Magnetization steps of spins 3/2 on an 8-site fragment of the body-centred cubic lattice

All 8 sites have spin s = 3/2. H = Σ J Sᵢ·Sⱼ over 11 bonds:
J = 1 on 1–3, 1–4, 2–3, 2–4, 3–5, 3–6, 3–7, 4–7, 5–8, 6–8, 7–8
Bound the lowest energy E(S) of each total spin. With M the total Sᶻ, which M are provably the ground state's in H − hM?

Bounds on E(S) are rounded outwards (lower ones down, upper ones up), and the largest ε is rounded up. Gaps, steps and percentages come from the printed numbers.

The polarized state has E(12) = 11×2.25 = 24.75. A magnon Σ uᵢS⁻ᵢ lowers this by ε if εuᵢ = Σⱼ J sⱼ(uᵢ − uⱼ). Here Σⱼ J sⱼ is 3 on {1,2,5,6}, 7.5 on {3} and 4.5 on {4,7,8}, which leads to ε(ε − 3/2)(ε − 3)²(ε − 6)²(ε² − (27/2)ε + 36) = 0. The largest ε is the top root of ε² − (27/2)ε + 36, just under 9.8424. With each spin split into 2s spins 1/2, magnons are bosons whose hard cores and SᶻSᶻ repulsion (J > 0) only raise the energy, so E(12 − k) ≥ 24.75 − 9.8424k, and ε is the saturation field.

For S = 4, split H − 2.5M into solvable pieces, whose minima add up to a lower bound. S(A) sums the spins on the sites A, and a ⊗ b → c gives the sizes of two spins and of their sum. M′ is a piece's own M:
  0.5 S₃·S(1,2,5,6) is least at 3/2 ⊗ 6 → 9/2: 0.5×(−10.5) = −5.25
  0.5 S₄·S(1,2) − 1.25M′ is least at 3/2 ⊗ 3 → 3/2: 0.5×(−6) − 1.25×(3/2) = −4.875; likewise S₈·S(5,6)
  0.5 S₇·S(4,8) is least at 3/2 ⊗ 3 → 3/2: 0.5×(−6) = −3
  0.5 S(3,4)·S(1,2,7) − 1.25M′ is least at 3 ⊗ 9/2 → 3/2: 0.5×(−16.5) − 1.25×(3/2) = −10.125; likewise S(3,8)·S(5,6,7)
Bonds in several pieces get their full J: 2×0.5 = 1 on 1–3, 1–4, 3–7, 4–7 (and bonds equivalent by symmetry). The pieces' fields total 2×1.25 = 2.5 on every site. The sum is −5.25 − 2×4.875 − 3 − 2×10.125 = −38.25, so at M = S, E(S) ≥ −38.25 + 2.5S.

A moment bound minimizes ⟨H⟩ requiring only ⟨O†O⟩ ≥ 0 for spin polynomials O of a given degree (at degree 3, scalars and vectors on connected sites), and that S² acts as S(S+1) in the moments used. From degree 2 it also uses two facts about a sector's lowest state: ⟨[H, Sᵢ·Sⱼ×Sₖ]⟩ = 0, and ⟨[O, [H, O]]⟩ ≥ 0 for O = Σ c Sᵢ·Sⱼ. At S = 4 the sizes are 10 (<0.1 s), 109 (0.1 s) and 445 (0.4 s) moments. Certified bounds on E(S), with the pieces retuned for each S:
S | multiplets | magnons ≥ | pieces ≥ | degree 1 ≥ | degree 2 ≥ | degree 3 ≥ | trial ≤
11 | 7 | 14.907 | 14.785 | −0.959 | 14.870 | 14.907 | 14.908
10 | 28 | 5.065 | 5.493 | −8.916 | 6.063 | 6.151 | 6.153
9 | 84 | −4.778 | −3.050 | −15.968 | −1.643 | −1.495 | −1.486
8 | 202 | −14.620 | −10.576 | −22.187 | −8.202 | −8.028 | −8.015
7 | 406 | −24.462 | −16.750 | −27.627 | −13.855 | −13.678 | −13.661
6 | 700 | −34.305 | −21.528 | −32.326 | −18.706 | −18.538 | −18.520
5 | 1044 | −44.147 | −25.750 | −36.313 | −22.808 | −22.664 | −22.649
4 | 1351 | −53.990 | −28.250 | −39.610 | −26.195 | −26.091 | −26.079
3 | 1505 | −63.832 | −29.250 | −40.010 | −28.852 | −28.838 | −28.837
2 | 1400 | −73.674 | −29.250 | −36.901 | −26.588 | −26.544 | −26.541
1 | 1000 | −83.517 | −29.250 | −33.674 | −24.297 | −24.217 | −24.213
0 | 364 | −93.359 | −29.250 | −29.167 | −21.981 | −21.856 | −21.854

Relative to the spectrum's width, about 24.75 + 28.837 = 53.587, the worst gaps to the trial energies are 133% for magnons (at S = 0), 14% for pieces (at S = 0), 30% for degree 1 (at S = 11), 0.36% for degree 2 (at S = 7) and 0.034% for degree 3 (at S = 6).

M = S is lowest wherever its trial energy − hS is below the lower bound − hS′ of every other spin S′. That proves these steps below saturation:
  M = 3 between h = 0 and −26.091 + 28.837 = 2.746
  M = 4 between h = −26.079 + 28.838 = 2.759 and −22.664 + 26.079 = 3.415
  M = 5 between h = −22.649 + 26.091 = 3.442 and −18.538 + 22.649 = 4.111
  M = 6 between h = −18.52 + 22.664 = 4.144 and −13.678 + 18.52 = 4.842
  M = 7 between h = −13.661 + 18.538 = 4.877 and −8.028 + 13.661 = 5.633
  M = 8 between h = −8.015 + 13.678 = 5.663 and −1.495 + 8.015 = 6.52
  M = 9 between h = −1.486 + 8.028 = 6.542 and 6.151 + 1.486 = 7.637
  M = 10 between h = 6.153 + 1.495 = 7.648 and 14.907 − 6.153 = 8.754
  M = 11 between h = 14.908 − 6.151 = 8.757 and 24.75 − 14.908 = 9.842
The widest of these, at 1/4 of the full M, spans 28% of the saturation field. With the upper and lower bounds swapped, the same test shows that S = 0, 1 and 2 are never lowest at any h ≥ 0. The graph is bipartite, so Lieb–Mattis gives S = 3 at h = 0 without any numerics.